Free energy of the spin-½ Heisenberg model on the maple-leaf lattice with two types of bond at T = 5

The infinite maple-leaf lattice has sites A to F in each cell (x,y). With a bare letter meaning cell 0, the bonds of type 1 are the translates of A–B, A–C, A–F(0,−1), B–C, B–E(−1,0), C–D, D–E, D–F and E–F; those of type 2 are the translates of A–D, A–E(0,−1), B–D(−1,0), B–F(0,−1), C–E(−1,0) and C–F. Each site has Pauli matrices σ = (X, Y, Z), and H is the sum of σᵢ·σⱼ over bonds of type 1 and −(1/2) σᵢ·σⱼ over bonds of type 2. Bound f = −T ln tr e^(−H/T) per site.

Bounds are rounded outwards (lower ones down, upper ones up). Gaps and their scale Δ come from the printed numbers, and Δ is rounded up.

Cover the lattice with copies of a tile of N sites. The product of their Gibbs states gives Nf ≤ −T ln tr e^(−H_tile/T) + ⟨cut bonds⟩ (Gibbs–Bogoliubov). For a lower bound, put bonds related by H's symmetries in one class, and divide each coupling in the tile by the share of its class that the tiles keep. H is then the mean of that tiling's symmetric images, and as f is concave in H, Nf is at least the scaled tile's free energy.

The tile 1 = A, 2 = B, 3 = C, 4 = D, 5 = E, 6 = F has these levels.
total spin 0: the characteristic polynomial has the factor E⁴ + 14E³ − 4E² − 640E − 1824, and the levels are −9.290, −7.595, −4, −3.843, 6.727
total spin 1: −7.672, −3 − √21, −6.618, −5.289, −0.330, 0, 1.312, −3 + √21, 6.598
total spin 2: the characteristic polynomial has the factor E³ − 4E² − 16E + 8, and the levels are −2.783, 0, 0.454, 2, 6.328
total spin 3: 6
With them unrounded, the trace is e^(1.86) + 3e^(1.53) + e^(1.52) + 3e^(1.52) + 3e^(1.32) + … ≈ 99.776, and the cut bonds average zero, so f ≤ −3.8357. Scaling 1–4, 3–4, 3–6 by 3 makes the trace e^(3.18) + 3e^(2.73) + 3e^(2.64) + e^(2.57) + 3e^(2.27) + … ≈ 214.02, so f ≥ −4.4718.

These are the bounds from the tiles found to keep the most squared coupling, with times that leave out that search.
N | bonds kept | f ≥ | f ≤ | time
6 | 9 of 15 | −4.4718 | −3.8357 | 0.02 s
12 | 21 of 30 | −4.2521 | −3.8783 | 3 s

Now order the sites by y, then x, then letter. Give each a shield, a few earlier sites, and let h be its bonds to earlier sites. By strong subadditivity, f is at least the mean over sites of ⟨h⟩ − T[S(site and shield) − S(shield)]. Each term alone is at least −T ln λmax(R), where R is e^(−h/T) traced over the site.
A has the earlier neighbours F(0,−1), E(0,−1), and R has eigenvalues 2.126 (×3), 2.296. Its shield then grows by E(−1,0), D(−1,0), F(1,−1).
B has the earlier neighbours A, E(−1,0), D(−1,0), F(0,−1), and R has eigenvalues 2.000, 2.075 (×3), 2.284 (×5), 2.377 (×3), 2.636 (×3), 2.818. Its shield then grows by F(1,−1).
C has the earlier neighbours B, A, E(−1,0), and R has eigenvalues 2.028 (×2), 2.321 (×4), 2.584 (×2). Its shield then grows by F(1,−1), E(1,−1).
D has the earlier neighbours C, A, and R has eigenvalues 2.126 (×3), 2.296. Its shield then grows by F(1,−1), E(1,−1), F(2,−1).
E has the earlier neighbour D, and R = 2.139. Its shield then grows by F(1,−1), C, E(1,−1), F(2,−1).
F has the earlier neighbours E, D, C, and R has eigenvalues 2.028 (×2), 2.321 (×4), 2.584 (×2). Its shield then grows by F(−1,0), E(−1,0).
So −(5/6) ln(2.296 × 2.818 × 2.584 × 2.296 × 2.139 × 2.584) gives f ≥ −4.47. The Markov entropy decomposition instead minimizes that mean over density matrices that agree wherever their images under H's symmetries overlap, with shields grown to k sites. Its gap to the best tiling's f ≤ −3.8783 is given relative to Δ = 0.553, the most that the best lower bound lets f lie below −T ln 2.
k | unknown averages | f ≥ | gap/Δ | time
1 | 31 | −4.0369 | 29% | 0.5 s
2 | 31 | −4.0297 | 27% | 0.3 s
3 | 46 | −4.0245 | 26% | 0.4 s
4 | 121 | −4.0188 | 25% | 0.8 s
5 | 493 | −4.0186 | 25% | 3 s

These are some uncertified averages in the density matrices that attain those bounds.
average | k = 1 | k = 2 | k = 5
⟨XX⟩ on A, B | −0.185 | −0.184 | −0.183
⟨XX⟩ on A, F(0,−1) | −0.247 | −0.248 | −0.246
⟨XX⟩ on A, D | 0.131 | 0.125 | 0.112
⟨ZZ⟩ on A, E(−1,0) | −0.002 | −0.001 | 0.020
⟨ZZ⟩ on A, D(−1,0) | −0.316 | −0.293 | −0.018
⟨ZZ⟩ on E(−1,0), F(0,−1) | −0.238 | −0.065 | −0.024
⟨ZZ⟩ on D(−1,0), F(0,−1) | 0.328 | 0.227 | 0.014

For comparison, the high-temperature series −T ln 2 − (21/8)T⁻¹ − (15/8)T⁻² + (405/64)T⁻³ is no bound. It is set beside the bounds on f here.
T | k = 4 ≥ | tiles ≤ | series
20 | −13.999 | −13.967 | −13.998
10 | −7.208 | −7.142 | −7.206
5 | −4.019 | −3.878 | −4.015
5/2 | −2.747 | −2.455 | −2.678
5/4 | −2.404 | −1.909 | −0.926